A one-dimensional cluster A₂B₂C with contact forces

The real line holds two bosons A of mass 5, two bosons B of mass 2 and one particle C of mass 1. H = Σpᵢ²/2mᵢ + Σgᵢⱼδ(xᵢ − xⱼ) over ten pairs (ħ = 1), where g(AA) = 1, g(AB) = −1, g(AC) = −3, g(BB) = 1 and g(BC) = −3. Is A₂B₂C stable, and where is the bottom E of its spectrum?

Decimal bounds, including those on the margin of stability, are rounded outwards (lower ones down, upper ones up). Percentages come from the printed bounds.

A pair of reduced mass μ has the cusp exp(−κ|x|), with κ = −μg: κ(AA) = −1 × 5/2 = −5/2, κ(AB) = 1 × 10/7 = 10/7, κ(AC) = 3 × 5/6 = 5/2, κ(BB) = −1 × 1 = −1 and κ(BC) = 3 × 2/3 = 2. So AB is bound at −½ × 10/7 × 1 = −5/7, AC is bound at −½ × 5/2 × 3 = −15/4 and BC is bound at −½ × 2 × 3 = −3.

Hall–Post: the internal kinetic energy is the sum of the pairs' relative ones with weights (mᵢ + mⱼ)/15, and each weight divides that pair's energy. Dropping the AA and BB repulsion leaves E ≥ −4 × (5/7)/(7/15) − 2 × (15/4)/(2/5) − 2 × 3/(1/5) = −10755/196 ≥ −54.8725.

Barta: E is at least the least Hψ/ψ of any positive ψ. The product ψ of the ten cusps cancels every δ, and decays in each gap at the rate a = Σκ of the pairs spanning it. With vᵢ = −∂ᵢ ln ψ/mᵢ, the 16 orderings up to reflection have
ordering | a | v | Hψ/ψ = −Σ½mv² | probability, rounded to sum to 1
AABBC | 20/7, 75/7, 62/7, 9 | −4/7, −11/7, 13/14, −1/14, 9 | −677/14 | 0.0122
AABCB | 20/7, 75/7, 62/7, 27/7 | −4/7, −11/7, 13/14, 5, 27/14 | −337/14 | 0.0284
AACBB | 20/7, 75/7, 68/7, 27/7 | −4/7, −11/7, 1, 41/14, 27/14 | −277/14 | 0.0258
ABABC | 20/7, 27/7, 62/7, 9 | −4/7, −1/2, −1, −1/14, 9 | −617/14 | 0.0337
ABACB | 20/7, 27/7, 62/7, 27/7 | −4/7, −1/2, −1, 5, 27/14 | −277/14 | 0.0787
ABBAC | 20/7, 27/7, 48/7, 9 | −4/7, −1/2, −3/2, −3/7, 9 | −4339/98 | 0.0436
ABBCA | 20/7, 27/7, 48/7, 20/7 | −4/7, −1/2, −3/2, 4, 4/7 | −1189/98 | 0.1373
ABCAB | 20/7, 27/7, 27/7, 27/7 | −4/7, −1/2, 0, 0, 27/14 | −67/14 | 0.1808
ABCBA | 20/7, 27/7, 27/7, 20/7 | −4/7, −1/2, 0, 1/2, 4/7 | −209/98 | 0.1220
ACABB | 20/7, 48/7, 68/7, 27/7 | −4/7, −4, −4/7, 41/14, 27/14 | −307/14 | 0.0404
ACBAB | 20/7, 48/7, 27/7, 27/7 | −4/7, −4, 3/2, 0, 27/14 | −207/14 | 0.1017
BAABC | 27/7, 27/7, 62/7, 9 | −27/14, 0, −1, −1/14, 9 | −4579/98 | 0.0250
BAACB | 27/7, 27/7, 62/7, 27/7 | −27/14, 0, −1, 5, 27/14 | −2199/98 | 0.0583
BABAC | 27/7, 27/7, 48/7, 9 | −27/14, 0, −3/2, −3/7, 9 | −657/14 | 0.0323
BACAB | 27/7, 27/7, 27/7, 27/7 | −27/14, 0, 0, 0, 27/14 | −729/98 | 0.0670
BBAAC | 27/7, 68/7, 48/7, 9 | −27/14, −41/14, 4/7, −3/7, 9 | −757/14 | 0.0128
The least value, in BBAAC, proves E ≥ −757/14 ≥ −54.0715. The probabilities go as 1/Πa, halved for ABCBA and BACAB with no separate mirror image, and averaging with their unrounded values gives E ≤ −17.1192.

The v need not be a gradient. Squaring ∂ᵢ + mᵢvᵢ proves E ≥ −max Σ½mv² whenever the separation speeds of two neighbours, before and after their exchange, add up to at least −2g: −2 for AA, 2 for AB, 6 for AC, −2 for BB and 6 for BC. The optimum rounds to this, with v reversed and negated in mirror images.
ordering | v | Σ½mv²
AABBC | −0.2, −1.2, 0.62, −0.38, 6.51 | 25.41885
AABCB | −0.54, −1.54, −0.08, 4.1, 3.21 | 25.3735
AACBB | −0.74, −1.74, 1.42, 3.24, 2.24 | 25.4614
ABABC | −0.87, −0.51, −0.33, 0.12, 6.78 | 25.4232
ABACB | −1.17, −1.1, −0.56, 4.07, 3.41 | 25.3268
ABBAC | −1.01, −0.25, −1.25, 0.3, 6.48 | 25.39545
ABBCA | −1.52, −0.93, −1.93, 2.38, 2.2 | 25.298
ABCAB | −1.84, −1.81, −0.03, 1.34, 3.04 | 25.47115
ABCBA | −1.99, −1.69, 0, 1.69, 1.99 | 25.5127
ACABB | −1.85, −2.53, 0.31, 3.04, 2.04 | 25.40015
ACBAB | −2.11, −2.51, 1.71, 0.98, 2.39 | 25.3175
BAABC | −1.51, 0.13, −0.87, 0.07, 6.51 | 25.40955
BAACB | −2.06, −0.13, −1.13, 3.75, 3.31 | 25.46545
BABAC | −1.65, −0.41, −0.92, 0.14, 6.54 | 25.42395
BACAB | −3.09, −1.12, 0, 1.12, 3.09 | 25.3682
BBAAC | −1.02, −2.02, 0.49, −0.51, 6.17 | 25.40575
In BAABC, for instance, BA has 1.64 + 0.36 = 2 with ABABC, AA has 2 × (−1) = −2, AB has 0.94 + 1.06 = 2 with BABAC and BC has 6.44 − 0.44 = 6 with BAACB. Hence E ≥ −25.5127.

For an upper bound, let the rate in a gap depend freely on the two groups that it separates: a = 6.2 for A–AB₂C, 4.9 for B–A₂BC, 7.2 for C–A₂B₂, 11.4 for A₂–B₂C, 7.5 for AB–ABC, 9.2 for AC–AB₂, 10.2 for B₂–A₂C and 9.1 for BC–A₂B.
ordering | probability, rounded to sum to 1 | v | Σ½mv² | contacts Σga
AABBC | 0.0355 | −1.24, −1.04, 1.15, 0.95, 7.2 | 34.69 | 6.2 − 11.4 + 9.1 − 21.6 = −17.7
AABCB | 0.0522 | −1.24, −1.04, 1.15, 4.2, 2.45 | 22.69 | 6.2 − 11.4 − 27.3 − 14.7 = −47.2
AACBB | 0.0465 | −1.24, −1.04, 1.2, 2.65, 2.45 | 20.29 | 6.2 − 34.2 − 30.6 + 4.9 = −53.7
ABABC | 0.0540 | −1.24, −0.65, −0.32, 0.95, 7.2 | 31.35 | −6.2 − 7.5 − 9.1 − 21.6 = −44.4
ABACB | 0.0793 | −1.24, −0.65, −0.32, 4.2, 2.45 | 19.35 | −6.2 − 7.5 − 27.3 − 14.7 = −55.7
ABBAC | 0.0534 | −1.24, −0.65, −0.85, 0.4, 7.2 | 31.31 | −6.2 + 7.5 − 9.2 − 21.6 = −29.5
ABBCA | 0.0620 | −1.24, −0.65, −0.85, 3, 1.24 | 13.33 | −6.2 + 7.5 − 27.6 − 18.6 = −44.9
ABCAB | 0.0962 | −1.24, −0.65, 0, 0.52, 2.45 | 10.95 | −6.2 − 22.5 − 22.5 − 4.9 = −56.1
ABCBA | 0.0380 | −1.24, −0.65, 0, 0.65, 1.24 | 8.533 | −6.2 − 22.5 − 22.5 − 6.2 = −57.4
ACABB | 0.0577 | −1.24, −3, −0.2, 2.65, 2.45 | 21.47 | −18.6 − 27.6 − 10.2 + 4.9 = −51.5
ACBAB | 0.0784 | −1.24, −3, 0.85, 0.52, 2.45 | 15.75 | −18.6 − 27.6 − 7.5 − 4.9 = −58.6
BAABC | 0.0683 | −2.45, −0.52, −0.32, 0.95, 7.2 | 33.76 | −4.9 + 7.5 − 9.1 − 21.6 = −28.1
BAACB | 0.1003 | −2.45, −0.52, −0.32, 4.2, 2.45 | 21.76 | −4.9 + 7.5 − 27.3 − 14.7 = −39.4
BABAC | 0.0676 | −2.45, −0.52, −0.85, 0.4, 7.2 | 33.72 | −4.9 − 7.5 − 9.2 − 21.6 = −43.2
BACAB | 0.0609 | −2.45, −0.52, 0, 0.52, 2.45 | 13.36 | −4.9 − 22.5 − 22.5 − 4.9 = −54.8
BBAAC | 0.0497 | −2.45, −2.65, 0.2, 0.4, 7.2 | 39.45 | 4.9 − 10.2 + 9.2 − 21.6 = −17.7
The unrounded entries give E ≤ −22.4429, and sums of 3, 8 and 24 such functions, with identical particles told apart and then symmetrized, give −22.8360, −23.0816 and −23.2595 (3.9 s).

Against E ≤ −23.2595, relative gaps are 136% for Hall–Post, 132% for Barta and 9.2% for the unrounded v, whose bound is −25.4056 (0.10 s). Dropping the AA repulsion lowers that to −27.527. Dropping the BB repulsion lowers that to −27.308. Uncertified, the optimum's multipliers (and the trial state) give probability 0.099 (0.096) to BAACB, 0.059 (0.086) to ABCAB and 0.069 (0.079) to ABACB, the trial state's three likeliest orderings, while ⟨δ⟩ is 1.39 (2.25) for AA, 2.66 (2.89) for AB, 3.92 (3.53) for AC, 1.60 (1.87) for BB and 3.27 (3.00) for BC.

The same bound on the fragments gives thresholds of at least −17.5671 for B + A₂BC, at least −15.4972 for A + AB₂C, at least −10.7194 for AB + ABC, at least −9.0325 for B₂ + A₂C, at least −6.1250 for A₂ + B₂C, at least −4.8695 for AC + AB₂, at least −4.5048 for BC + A₂B and at least −2.4244 for C + A₂B₂. So A₂B₂C is stable, by at least 5.6924, or about 24% of |E|.